A moment hierarchy for spins 1/2 on a polyhedron of 7 triangles, 3 quadrilaterals, 3 pentagons and 3 hexagons

All 19 sites have spin s = 1/2. H = Σ J Sᵢ·Sⱼ over 33 bonds:
J = 1 on the path 1–2–…–19, 1–9, 1–10, 2–4, 2–9, 2–10, 3–19, 5–16, 6–15, 7–9, 8–14, 10–12, 11–18, 13–17, 15–17, 16–19
It has 524,288 states and 6 site symmetries. Enclose its ground-state energy E₀.

Bounds are rounded outwards (lower ones down, upper ones up). Gaps and percentages come from the printed bounds.

Luttinger–Tisza. As a matrix, J + diag(μ) ⪰ 0 for μ = 0.84 on {1}, 2.47 on {2,9,10}, 1.64 on {3,4,7,8,11,12}, 2.84 on {5,6,13,14,18,19} and 2.8 on {15,16,17}. Then H + ½Σ μSᵢ² is a sum of squares, and E₀ ≥ −½Σ μ s(s+1) = −½(0.84×0.75 + 3×2.47×0.75 + 6×1.64×0.75 + 6×2.84×0.75 + 3×2.8×0.75) ≥ −16.3238. With s² instead, unentangled states have ⟨H⟩ ≥ −5.4413.

Or split H into solvable pieces and their symmetry images, and add up the minima. S(A) sums the spins on the sites A:
  0.5 S(1,2,9,10)² ≥ 0
  0.5 S₅·S(4,6,16) ≥ −0.5×(1/2)×(3/2 + 1) = −0.625 [6 images]
  0.5 S(2,3,4)² ≥ 0.5×(1/2)×(3/2) = 0.375; likewise S(7,8,9)² and S(10,11,12)²
  0.5 S₅·S(4,16) ≥ −0.5×(1/2)×(1 + 1) = −0.5; likewise S₆·S(7,15), S₁₃·S(12,17), S₁₄·S(8,15), S₁₈·S(11,17) and S₁₉·S(3,16)
  0.5 S(15,16,17)² ≥ 0.5×(1/2)×(3/2) = 0.375
Pairs in several pieces get their full J: 2×0.5 = 1 on 3–19, 5–6, 5–16 (and pairs equivalent by symmetry). Subtract the squares' s(s+1) terms, 8×0.75 = 6. So E₀ ≥ −6×0.625 + 3×0.375 − 6×0.5 + 0.375 − 6 = −11.25. Luttinger–Tisza's optimum would make 0.5 S₅·S(4,6,16) ≈ −1.06, below its minimum.

Singlets on 2–4, 3–19, 5–16, 6–15, 7–9, 8–14, 10–12, 11–18, 13–17 give E₀ ≤ −9×0.75 = −6.75.

Matrix-product states of spin 1/2 keeping 10, 30, 100 and 252 multiplets (3 s) certify E₀ ≤ −8.8306, −9.0900, −9.1463 and −9.1464. From below, minimize ⟨H⟩ over moments that obey ⟨O†O⟩ ≥ 0 for O in a growing span of operators, and two commutator conditions that any ground state meets. Quadratics are Sᵢ·Sⱼ, Sᵢ×Sⱼ and the symmetric traceless tensors SᵢᵃSⱼᵇ. Gaps are relative to the best trial energy, −9.1464:
  the identity and the 19 spins, which is Luttinger–Tisza with the best μ (34 moments, <0.1 s): E₀ ≥ −16.2736, gap 78%
  + quadratics on the 33 bonds (275 moments, <0.1 s): E₀ ≥ −10.1746, gap 11%
  + quadratics on 90 pairs within distance 2 (1376 moments, 2 s): E₀ ≥ −9.8358, gap 7.5%
  + ⟨[H, Sᵢ·Sⱼ×Sₖ]⟩ = 0 on connected sites (1376 moments, 2 s): E₀ ≥ −9.8271, gap 7.4%
  + ⟨[O†, [H, O]]⟩ ≥ 0 on bonds (1376 moments, 2 s): E₀ ≥ −9.7006, gap 6.1%
  + Sᵢ(Sⱼ·Sₖ) and Sᵢ·Sⱼ×Sₖ on connected sites (5456 moments, 36 s): E₀ ≥ −9.3888, gap 2.7%
So −0.49415 ≤ E₀/19 ≤ −0.48138. Entanglement gains at least −5.4413 + 9.1464 = 3.7051, and the enclosure's width, 0.2424, is 6.5% of that.

The quadratics gain 6.4378 in reaching −9.8358. That bound falls to −9.9177 (1% of the gain lost) without Sᵢ·Sⱼ, falls to −10.1024 (4% of the gain lost) without Sᵢ×Sⱼ and falls to −9.8523 (under 1% of the gain lost) without the tensors.

Uncertified mean ⟨Sᵢ·Sⱼ⟩ in the last relaxation (trial state in brackets), for 45 of the 171 pairs:
  distance 1: −0.238 (−0.169) on 3 pairs like 1–2, −0.317 (−0.358) on 6 pairs like 2–3, −0.108 (−0.129) on 3 pairs like 2–9, 0.004 (0.110) on 3 pairs like 3–4, −0.492 (−0.506) on 6 pairs like 3–19, −0.297 (−0.256) on 3 pairs like 5–6, −0.335 (−0.345) on 6 pairs like 5–16
  distance 2: 0.053 (0.059) on 6 pairs like 1–3
  distance 3: −0.028 (−0.025) on 6 pairs like 1–5
  distance 4: 0.008 (0.040) on 3 pairs like 1–15
The pieces' gap of 23% arises as the trial state's unrounded correlations give 0.5 S(1,2,9,10)² ≈ 0.60 against 0, 0.5 S₅·S(4,6,16) ≈ −0.55 against −0.625, 0.5 S(2,3,4)² ≈ 0.52 against 0.375, 0.5 S₅·S(4,16) ≈ −0.43 against −0.5 and 0.5 S(15,16,17)² ≈ 0.57 against 0.375.

With ⟨H⟩ at most the trial energy, quadratics and commutators certify that in any ground state ⟨Sᵢ·Sⱼ⟩, averaged over the 3 pairs like 3–4, is in [−0.626, 0.218], which leaves its sign open. Likewise S(S+1) ≤ 7.4, so the total spin is at most 3/2.